Is there a complete gap above band 6 of a hexagonal lattice with space group P6cc?

An atom in the infinite continuum has H = −∇² + V with

V = 2.5 sin 2z + 0.8 [cos(3x − 2y) − cos(3x − y) − cos(2x − 3y) + cos(2x + y) + cos(x − 3y) − cos(x + 2y)] cos z.

The coordinates are the phases bᵢ·r of the cell's reciprocal basis, so ∇² = ∂x² + ∂x∂y + ∂y² + 0.5∂z², with energies in units of ħ²b₁²/2m. Reciprocal vectors G = (h, j, l) have integer entries, and |G|² = h² + hj + j² + 0.5l². Bound Δ = min E₇(k) − max E₆(k), over the whole Brillouin zone of the primitive cell.

Bounds are rounded outwards (lower ones down, upper ones up), and squared distances are rounded up. Percentages and bounds on Δ come from the printed numbers, unless marked “before rounding” or “by slope”.

Term by term V ≥ −(2.5×1 + 0.8×6) = −7.3, and subdividing the cell proves V ≥ v = −4.89.

Symmetry and time reversal leave 1/24 of the zone, a polyhedron with corners Γ = (0, 0, 0), A = (0, 0, 1/2), M = (1/2, 0, 0), K = (1/3, 1/3, 0), L = (1/2, 0, 1/2) and H = (1/3, 1/3, 1/2), where |k|² ≤ 11/24. Plane waves up to a cutoff give upper bounds. On the rest H(k) ≥ d(G) = (|G| − |k|max)² − 4.89. If every d exceeds 0.1, subtracting Σ V|G⟩⟨G|V/(d − 0.1) over them (Schur) gives a lower matrix, whose levels below 0.1 are lower bounds at every k. Where a coarse search puts the edges, the two matrices give:

G² up to | waves | least d | E₆ at Γ | E₇ at M
2 | 23 | (√3 − 0.677)² − 4.89 ≈ −3.8 | ≤ 0.251, no lower bound | ≤ 0.751, no lower bound
4.5 | 73 | (√5 − 0.677)² − 4.89 ≈ −2.5 | ≤ −0.119, no lower bound | ≤ −0.046, no lower bound
7.5 | 157 | (√8 − 0.677)² − 4.89 ≈ −0.3 | ≤ −0.210, no lower bound | ≤ −0.375, no lower bound
11.5 | 273 | (√12 − 0.677)² − 4.89 ≈ 2.9 | [−0.415, −0.256] | [−0.539, −0.437]
16 | 443 | (√16.5 − 0.677)² − 4.89 ≈ 6.6 | [−0.311, −0.299] | [−0.481, −0.465]

With 443 waves, the symmetry points and corners show that Δ ≤ −0.465 + 0.311 = −0.154:

k | levels for V = 0 | lower bands, roughly | E₆ | E₇
Γ | 0, 1/2 (×2), 1 (×6) | −1.21, −1.17, −0.33, −0.33, −0.30 | [−0.311, −0.299] | [−0.304, −0.281]
A | 1/8 (×2), 9/8 (×14) | −1.19, −1.19, −0.32, −0.32, −0.31 | [−0.329, −0.312] | [−0.289, −0.268]
M | 1/4 (×2), 3/4 (×6) | −0.99, −0.95, −0.95, −0.91, −0.52 | [−0.497, −0.487] | [−0.481, −0.465]
K | 1/3 (×3), 5/6 (×6) | −0.91, −0.91, −0.88, −0.87, −0.84 | [−0.814, −0.808] | [−0.030, 0.001]
L | 3/8 (×4), 7/8 (×4) | −0.97, −0.97, −0.93, −0.93, −0.51 | [−0.516, −0.501] | [−0.465, −0.451]
H | 11/24 (×6), 35/24 (×12) | −0.89, −0.89, −0.89, −0.89, −0.83 | [−0.833, −0.824] | [−0.016, 0.014]

In between, use that H(k) − |k|² is affine in k. Cut the domain into eight cells and freeze the six lowest states of each centre. Their top Ritz value is at least E₆ and convex in k, so the corners prove E₆ ≤ −0.196:

corners (worst 6 cells) | top Ritz value there
Γ, M, K, (1/6, 1/6, 1/4) | −0.196, −0.457, −0.798, −0.576
Γ, A, (1/4, 0, 1/4), (1/6, 1/6, 1/4) | −0.204, −0.224, −0.418, −0.567
Γ, M, (1/4, 0, 1/4), (1/6, 1/6, 1/4) | −0.208, −0.456, −0.412, −0.576
(1/6, 1/6, 1/4), A, L, H | −0.578, −0.211, −0.471, −0.815
(1/4, 0, 1/4), A, L, (1/6, 1/6, 1/4) | −0.413, −0.223, −0.472, −0.576
(1/6, 1/6, 1/4), M, L, H | −0.592, −0.406, −0.459, −0.804

For E₇, cut the domain afresh, and in each cell add to the lower matrix a large multiple of the projector on the centre's six lowest states. That has rank six, so the least eigenvalue μ is still at most E₇. For any point c, μ − |k − c|² is concave in k, so its least value at the corners bounds the whole cell. With rounded entries this gives E₇ ≥ −0.521:

corners (worst 6 cells) | μ there | c | squared distance to c | least difference
Γ, A, L, H | −0.326, −0.310, −0.487, −0.021 | (0.36, 0, 0.36) | 0.195, 0.140, 0.030, 0.113 | −0.521
Γ, M, K, H | −0.330, −0.506, −0.030, −0.016 | (0.43, 0, 0) | 0.185, 0.005, 0.089, 0.214 | −0.515
(1/6, 1/6, 1/4), M, (1/2, 0, 1/4), (5/12, 1/6, 1/4) | −0.213, −0.503, −0.498, −0.265 | (0.5, 0, 0.1) | 0.095, 0.005, 0.012, 0.033 | −0.510
Γ, M, (1/4, 0, 1/4), (1/6, 1/6, 1/4) | −0.325, −0.498, −0.433, −0.225 | (0.42, 0, 0) | 0.177, 0.007, 0.061, 0.081 | −0.505
(1/4, 0, 1/4), M, (1/2, 0, 1/4), (1/6, 1/6, 1/4) | −0.434, −0.497, −0.492, −0.223 | (0.49, 0, 0.1) | 0.069, 0.006, 0.012, 0.090 | −0.504
(1/6, 1/6, 1/4), (1/2, 0, 1/4), L, (5/12, 1/6, 1/4) | −0.213, −0.498, −0.486, −0.265 | (0.5, 0, 0.33) | 0.087, 0.004, 0.015, 0.025 | −0.502

Conversely, E₆ ≥ −0.311 at Γ and E₇ ≤ −0.465 at M, so Δ ≤ −0.154. The slack is the distance to that, as a share of its size. Now bisect the worst cell repeatedly, each half keeping its parent's bound if that is better. Here the corner values and distances aren't rounded. For comparison, the last column uses only that √(E + 4.89) has slope at most 1 in k, with at least as many cells.

cells | max E₆ ≤ | min E₇ ≥ | Δ ≥ | slack | time | Δ ≥, by slope
3 + 3 | −0.129 | −0.532 | −0.403 | 162% | 1.6 s | −3.346
8 + 8 | −0.196 | −0.517 | −0.321 | 108% | 5.5 s | −2.523
40 + 40 | −0.260 | −0.498 | −0.238 | 55% | 33 s | −1.351
200 + 200 | −0.293 | −0.485 | −0.192 | 25% | 160 s | −0.726

So −0.192 ≤ Δ ≤ −0.154, and the bands overlap. Before rounding, the cutoff's uncertainty in the two levels behind the upper bound makes up 72% of this interval. The cells that could still hold the edges are too spread out to locate them.

The same proof at other depths gives:

V scaled by | max E₆ | min E₇ | Δ
0.5 | [0.639, 0.683] | [0.390, 0.442] | [−0.293, −0.197]
1 | [−0.311, −0.293] | [−0.485, −0.465] | [−0.192, −0.154]
1.5 | [−1.559, −1.490] | [−1.607, −1.523] | [−0.117, 0.036]
2 | [−3.018, −2.801] | [−3.028, −2.709] | [−0.227, 0.309]